Entropy of the five-colouring problem on a three-dimensional net with coordination 3 and 4

The infinite net has sites A, B, C and D in each cell (x,y,z). The bonds are A–B(0,1,0), A–C, A–D(0,0,−1), B–B(1,0,0), B–C, C–D, D–D(1,0,0) and their translates, where a bare letter means cell 0. Each site has one of the colours a, b, c, d, e, and δᵢⱼ is 1 for equal colours and 0 otherwise. The Boltzmann weight has a factor (1 − δᵢⱼ) for each bond. Z sums these weights on a box of N sites with free boundaries. Bound p = lim (ln Z)/N, the entropy per site.

Bounds are rounded outwards (lower ones down, upper ones up), and the gaps between them come from the printed numbers.

Label sublattices by x + y + z mod 2, and give the states a, b, c, d, e independent probabilities (1/3, 0, 0, 1/3, 1/3) on A₀, B₀, C₁ and D₀; (0, 1/2, 1/2, 0, 0) on A₁, B₁, C₀ and D₁, which breaks no exclusion. No state has an entropy above p, so p ≥ 0.8958.

Order the sites by z, then y, then x, then letter, and write the weight as a product of one factor W per site, which depends on that site and on a few earlier ones, its shield. Summing over the last site turns its W into a number R(shield), and so on backwards, so each site multiplies Z by between min R and max R. Moving a positive factor from some sites in one W to their translates in another leaves p unchanged, and can make R more even. Each site is numbered 0, and its shield 1, 2, … is the first k of its list, but always includes those before the semicolon, with which it interacts.
A: D(0,0,−1); A(−1,0,0), D(−1,0,0), A(0,−1,0), B(−1,0,0), D(1,0,−1), A(−2,0,0)
B: B(−1,0,0), A(0,−1,0); A(1,−1,0), A, D(−1,0,0), A(2,−1,0), A(3,−1,0)
C: B, A; D(−1,0,0), A(1,−1,0), D(1,0,−1), A(2,−1,0), D(2,0,−1)
D: C, D(−1,0,0); A(1,−1,0), B, D(1,0,−1), A(2,−1,0), D(2,0,−1)
Shield states are listed up to permuting the colours. States that break an exclusion within the shield cannot occur, and are left out.

With nothing moved, only the sites that interact with site 0 matter.
A: W = (1 − δ₀₁), and R = 4 always.
B: W = (1 − δ₀₁)(1 − δ₀₂), so R(aa) = 4, R(ab) = 3.
C: W = (1 − δ₀₁)(1 − δ₀₂), so R(aa) = 4, R(ab) = 3.
D: W = (1 − δ₀₁)(1 − δ₀₂), so R(aa) = 4, R(ab) = 3.
Hence 4 × 3 × 3 × 3 ≤ e^(4p) ≤ 4 × 4 × 4 × 4, and 1.170 ≤ p ≤ 1.387.

At k = 3, move factors from 1,2 of B to 0,3 of B and 1,2 of D to 0,3 of C.
A: W = (1 − δ₀₁), and R = 4 always.
B: W = (1 − δ₀₁)(1 − δ₀₂) · (4/3)^(δ₀₃ − δ₁₂), so R(aaa) = R(aba) = R(abb) = 4×3/4 = 3, R(aab) = 1 + 3×3/4 = 13/4, R(abc) = 4/3 + 2 = 10/3.
C: W = (1 − δ₀₁)(1 − δ₀₂) · (4/3)^δ₀₃, so R(aaa) = 4, R(aab) = 4/3 + 3 = 13/3, R(aba) = R(abb) = 3, R(abc) = 4/3 + 2 = 10/3.
D: W = (1 − δ₀₁)(1 − δ₀₂) · (3/4)^δ₁₂, and R = 4×3/4 = 3 always.
Hence 4 × 3 × 3 × 3 ≤ e^(4p) ≤ 4 × 10/3 × 13/3 × 3, and 1.170 ≤ p ≤ 1.289.

At k = 4, move factors from 1,2 of B to 0,3 of B; 1,2 of C to 0,4 of B and 1,2 of D to 0,3 of C.
A: W = (1 − δ₀₁), and R = 4 always.
B: W = (1 − δ₀₁)(1 − δ₀₂) · (5/4)^(δ₀₃ − δ₁₂) · (4/3)^δ₀₄, so R(aaaa) = 16/5, R(aaab) = 52/15, R(aaba) = 17/5, R(aabb) = 4/3 + 3×4/5 = 56/15, R(aabc) = R(abcc) = 11/3, R(abac) = R(abbc) = 10/3, R(abca) = R(abcb) = 13/4, R(abcd) = 43/12, and otherwise R = 3.
C: W = (1 − δ₀₁)(1 − δ₀₂) · (3/4)^(−δ₀₃ + δ₁₂), so R(aaba) = R(aabb) = R(aabc) = 1 + 3×3/4 = 13/4, R(abca) = R(abcb) = R(abcc) = R(abcd) = 4/3 + 2 = 10/3, and otherwise R = 3.
D: With the exclusion already obeyed on 1–4, W = (1 − δ₀₁)(1 − δ₀₂) · (3/4)^δ₁₂, and R = 4×3/4 = 3 always.
Hence 4 × 3 × 3 × 3 ≤ e^(4p) ≤ 4 × 56/15 × 10/3 × 3, and 1.170 ≤ p ≤ 1.252.

Next, arbitrary moved factors are optimized for each side separately, the lower one by a local search. The upper bound is then the Markov entropy decomposition, which replaces the entropy per site by that of a site given its shield. Gaps are relative to Δ ≈ 1.22, the midpoint of the best bounds.
k | shield states | p ≥ | p ≤ | gap/Δ | time
1 | 7 | 1.170 | 1.387 | 18% | 0.07 s
2 | 8 | 1.170 | 1.387 | 18% | 0.06 s
3 | 20 | 1.170 | 1.287 | 9.6% | 0.08 s
4 | 55 | 1.170 | 1.243 | 6.0% | 0.1 s
5 | 193 | 1.199 | 1.235 | 3.0% | 0.2 s
6 | 704 | 1.211 | 1.232 | 1.7% | 0.5 s
7 | 2,664 | 1.213 | 1.229 | 1.3% | 2 s

The Bethe approximation, 1.2189, is not excluded by the bounds. At k = 5, the upper bound is 1.387 with nothing moved, no better with one-site factors, 1.240 with pairs, 1.236 with triples and 1.235 with four-site factors, as with all factors.